Stretching zero-point energy of trifluoromethyl isocyanate

Consider the 6 bonds of trifluoromethyl isocyanate (SMILES O=C=NC(F)(F)F), leaving out all other motion: 1 is C–F (1.340 Å, a = 2.12 Å⁻¹); 2 is C–F (1.329 Å, a = 2.11 Å⁻¹); 3 is C–F (1.341 Å, a = 2.12 Å⁻¹); 4 is C–N (1.403 Å, a = 1.98 Å⁻¹); 5 is C–N (1.215 Å, a = 2.12 Å⁻¹); 6 is C–O (1.162 Å, a = 2.32 Å⁻¹). With Δrᵢ a bond's extension and aᵢ its Morse parameter, let xᵢ = aᵢΔrᵢ ∈ ℝ, pᵢ = −i∂/∂xᵢ and yᵢ = 1 − exp(−xᵢ). Wilson's kinetic matrix and B3LYP/def2-SVP force constants, rounded and without couplings under 0.4%, give symmetric matrices g and f. In cm⁻¹, H = p·gp + y·fy, with

p·gp = 10.3(p₁² + p₃²) + 10.2(p₂² + p₄²) + 11.7p₅² + 13.2p₆² − 3.9(p₁p₂ + p₂p₃) − 3.8p₁p₃ − 4.3p₁p₄ − 4p₂p₄ − 4.4p₃p₄ − 7.2p₄p₅ − 14p₅p₆,
y·fy = 35300y₁² + 38300y₂² + 35000y₃² + 40600y₄² + 84000y₅² + 80300y₆² + 9300(y₁y₂ + y₂y₃) + 9100y₁y₃ + 9900y₁y₄ − 1800y₁y₅ + 1800y₁y₆ + 10000y₂y₄ + 580y₂y₅ + 800y₂y₆ + 9700y₃y₄ − 2100y₃y₅ + 1900y₃y₆ + 1100y₄y₅ − 3900y₄y₆ + 11000y₅y₆.

Bound its lowest eigenvalue E. All claims are about this model, not about experiment.

Bounds, including any figure marked "at least", are rounded outwards (lower ones down, upper ones up); within lower bounds, ε and d·η/2 are rounded up, and the bonds' energies down. The percentages below come from the printed numbers.

Uncoupled, each bond would be a Morse oscillator with energy √(gᵢᵢfᵢᵢ) − gᵢᵢ/4, in all 600.409 + 622.478 + 597.842 + 640.972 + 988.438 + 1026.244 = 4476.383. Since |2gᵢⱼpᵢpⱼ| ≤ ε(gᵢᵢpᵢ² + gⱼⱼpⱼ²) for ε = |gᵢⱼ|/√(gᵢᵢgⱼⱼ), and likewise for f, paying for the cross terms leaves the shares (0.414, 0.421, 0.409, 0.048, 0.106, 0.436) of the gᵢᵢ and (0.578, 0.604, 0.575, 0.568, 0.88, 0.855) of the fᵢᵢ. So E ≥ 293.89 + 314.1 + 290.11 + 106.13 + 302.46 + 627.15 = 1933.84, and with one quantum in bond 4 the next level is at least 2145.37.

Completing a square with any vector field F(x) gives p·gp ≥ div F − F·g⁻¹F. Take F = N(y − η) for a matrix N with diagonal d, so that div F = Σdᵢ(1 − yᵢ), and put η = f⁻¹d/2. What remains is a quadratic form, and

E ≥ tr N − d·η/2 whenever f − Nᵀg⁻¹N ⪰ 0.

For N = diag(421.2, 444.9, 416.4, 303.8, 456.4, 638.4) that matrix has the pivots 13400, 13100, 11900, 25200, 35200, 25.9, and E ≥ 2681.1 − 4.96. The choice N = √(gf) makes the matrix vanish. Its trace is half the sum of the harmonic frequencies 831.5, 1151.9, 1222.0, 1261.5, 1552.2, 2446.6, which before their rounding is at least 4232.81. It has d = (574.11, 597.70, 571.17, 594.35, 922.29, 973.20) and η = (0.00587, 0.00557, 0.00591, 0.00541, 0.00520, 0.00567), whose unrounded values give d·η/2 ≤ 11.81.

From above, take the product of exp(−bᵢ(1 − mᵢ)xᵢ + bᵢyᵢ), with b = (58.54, 61.28, 58.29, 63.09, 84.73, 78) and means ⟨y⟩ = m = (0.00614, 0.00578, 0.00619, 0.00594, 0.00559, 0.006). Its energy is 2233.15 (kinetic) + 2233.14 (variances) + 13.28 (m·fm). Ritz's method multiplies it by polynomials in y. Each distance below is to the best opposite bound, 4221.00 or 4221.96, relative to the anharmonic correction 11.81.

method | bound | distance | time
N diagonal | ≥ 2676.14 | 13100% | 30 ms
N on bonds that meet (22 entries) | ≥ 4078.5 | 1210% | 40 ms
N full (36 entries) | ≥ 4221.00 | 8.1% | 10 ms
degree 0 (1 function) | ≤ 4479.6 | 2190% | 50 ms
degree 2 (28 functions) | ≤ 4259.2 | 323% | 60 ms
degree 4 (210 functions) | ≤ 4227.8 | 58% | 70 ms
degree 6 (924 functions) | ≤ 4222.9 | 16% | 80 ms
degree 8 (3003 functions) | ≤ 4221.96 | 8.1% | 200 ms

Temple's inequality cannot start, since 2145.37 is 2080 below the trial energy. So 4221.00 ≤ E ≤ 4221.96 for trifluoromethyl isocyanate, and the uncoupled value is too high by at least 250.

Forcing some entries of N to zero, and maximizing its trace again, shows what the 5 kinds of pair with the largest |NᵢⱼNⱼᵢ| are worth; the loss is the fall in the lower bound. Couplings are relative to the geometric mean of the diagonal, and the correlation of the y's is the Ritz state's.

pairs | bonds | in g | in f | correlation | loss
(5,6) | C–N, C–O | −0.563 | 0.067 | −0.345 | 520
(4,5) | C–N, C–N | −0.330 | 0.009 | −0.194 | 220
(3,4) | C–F, C–N | −0.215 | 0.129 | −0.169 | 74
(1,4) | C–F, C–N | −0.210 | 0.131 | −0.167 | 70
(4,6) | C–N, C–O | 0 | −0.034 | −0.010 | 43

Gaps and ratios use the printed bounds unless stated. Intermediate decimals and uncertified values are each rounded from full precision. The final lower bound is that of the full N, kept to eight decimals.